Young-diagram inequalities for an SU(5) strip with three sites and one pentagon per cell

For each n ∈ ℤ, the sites aₙ, bₙ and cₙ have five states (colours), P swaps two sites, and

H = Σₙ [P(aₙ, bₙ) + P(aₙ, cₙ) + P(cₙ, aₙ₊₁) + P(bₙ, bₙ₊₁)].

Bound the ground-state energy per cell, e, in exact rationals.

Bounds are rounded outwards (lower ones down, upper ones up), but values after ≈ are rounded to the nearest. The gap and percentages come from the printed bounds.

Averaged over n, let x = ⟨P(aₙ, bₙ)⟩, y = ⟨P(aₙ, cₙ) + P(cₙ, aₙ₊₁)⟩/2 and z = ⟨P(bₙ, bₙ₊₁)⟩, so that e = x + 2y + z. A block here is two groups of sites, with one coupling inside each and one between them. The sum P(A) of all swaps in a group equals Σ(column − row) over the boxes of its Young diagram, which has at most five rows and is written by row lengths. The swaps across are P(A; B) = P(A ∪ B) − P(A) − P(B), and α⊗β → γ gives the diagrams of A, B and A ∪ B. A block's lowest level, averaged over its images under the lattice's symmetries, is a linear inequality on the means, and a linear program combines these.

Single bonds give x ≥ −1, y ≥ −1 and z ≥ −1, so e ≥ −1 − 2 − 1 = −4. Such blocks of three, four, five or six gain nothing in x, y and z alone.

Bring in the uncoupled p = ⟨P(bₙ, cₙ) + P(cₙ, bₙ₊₁)⟩/2, which must cancel in the end:
- 2P(b₁, c₁; a₁) − P(b₁, c₁) is least for [11]⊗[1] → [111], at 2(−3 + 1) − (−1) = −3, tied with [2]⊗[1] → [21], so 2x + 2y − p ≥ −3.
- P(b₁, c₁, a₂, c₂, b₃; b₂) is least for [2111]⊗[1] → [21111], at −9 + 5 = −4, so x + 2z + 2p ≥ −4.
Then e = (2/5)(2x + 2y − p) + (1/5)(x + 2z + 2p) + (6/5)y + (3/5)z ≥ −6/5 − 4/5 − 6/5 − 3/5 = −19/5 = −3.8. An optimal point is x = −4/5, y = −1, z = −1, p = −3/5.

Bring in the uncoupled q = ⟨P(aₙ, aₙ₊₁)⟩ and r = ⟨P(bₙ, bₙ₊₂)⟩, which must cancel in the end:
- P(b₁, b₂, c₂, a₃; a₂, b₃) − P(a₂, b₃) is least for [1111]⊗[2] → [21111], at (−9 + 6 − 1) − 1 = −5, tied with [211]⊗[11] → [21111], [211]⊗[2] → [2211] and [22]⊗[2] → [222], so 2x + y + z + p + q + r ≥ −5.
- P(a₁, c₁, b₂, c₂, a₃; a₂) is least for [2111]⊗[1] → [21111], at −9 + 5 = −4, so x + 2y + 2q ≥ −4.
- 2P(a₁, a₂; c₁) − P(a₁, a₂) is least for [11]⊗[1] → [111], at 2(−3 + 1) − (−1) = −3, tied with [2]⊗[1] → [21], so 4y − q ≥ −3.
- 2P(b₁, b₃; b₂) − P(b₁, b₃) is least for [11]⊗[1] → [111], at 2(−3 + 1) − (−1) = −3, tied with [2]⊗[1] → [21], so 4z − r ≥ −3.
Then e = (15/82)(2x + y + z + p + q + r) + (11/41)(2x + 2y − p) + (9/164)(x + 2y + 2q) + (7/164)(x + 2z + 2p) + (12/41)(4y − q) + (15/82)(4z − r) ≥ −75/82 − 33/41 − 9/41 − 7/41 − 36/41 − 45/82 = −145/41 ≈ −3.5366. An optimal point is x = −40/41, y = −37/41, z = −31/41, p = −31/41, q = −25/41, r = −1/41.

All two-group blocks of up to six among seven consecutive sites (ordered a₁, b₁, c₁, a₂, …), with 13 unknowns, give e ≥ −3.4448 from 10 inequalities, a separate certificate that is not printed. The uncoupled p, q and r were picked with hindsight, by trying subsets of the means in this program's certificate.

From above, take products of antisymmetrized blocks. A swap is −1 inside one, and between blocks its mean is the chance of equal colours. Periods of 1, 2, 3 and 4 cells were searched.
- Single sites, repeated every two cells: give colour 1 to a₁, a₂, colour 2 to b₁, c₁, c₂ and colour 3 to b₂. Then x = 0, y = 0 and z = 0, so e ≤ 0.
- Pairs, repeated every four cells: antisymmetrize b₁b₂ in colours {1, 2}, c₁a₂ in colours {3, 4}, c₂a₃ in colours {1, 5}, b₃b₄ in colours {3, 4}, c₃a₄ in colours {1, 2} and c₄a₅ in colours {3, 5}. Then x = 0, y = (−4×1 + 2×1/4 + 2×0)/8 = −7/16 and z = (−2×1 + 2×0)/4 = −1/2, so e ≤ −11/8 = −1.375.
- Up to five sites, repeated every three cells: antisymmetrize a₁b₁c₁a₂b₂ in a singlet and c₂a₃b₃c₃ in colours {1, 2, 3, 4}. Then x = −1, y = (−4×1 + 2×1/5)/6 = −3/5 and z = (−1 + 2×1/5)/3 = −1/5, so e ≤ −12/5 = −2.4.

Numerically, weighted clusters of 7 sites certify e ≥ −3.284 (0.1 s for the best cluster tried), and a matrix-product state of bond dimension 32 certifies e ≤ −2.715 (29 s). The gap between the rational bounds −3.4448 (from all two-group blocks) and −12/5 is 1.045, about 30% of the best upper bound's depth below the infinite-temperature energy of 0.8.

The matrix-product state has x = −0.842, y = −0.711, z = −0.453, p = −0.460, q = −0.159 and r = 0.146 (uncertified).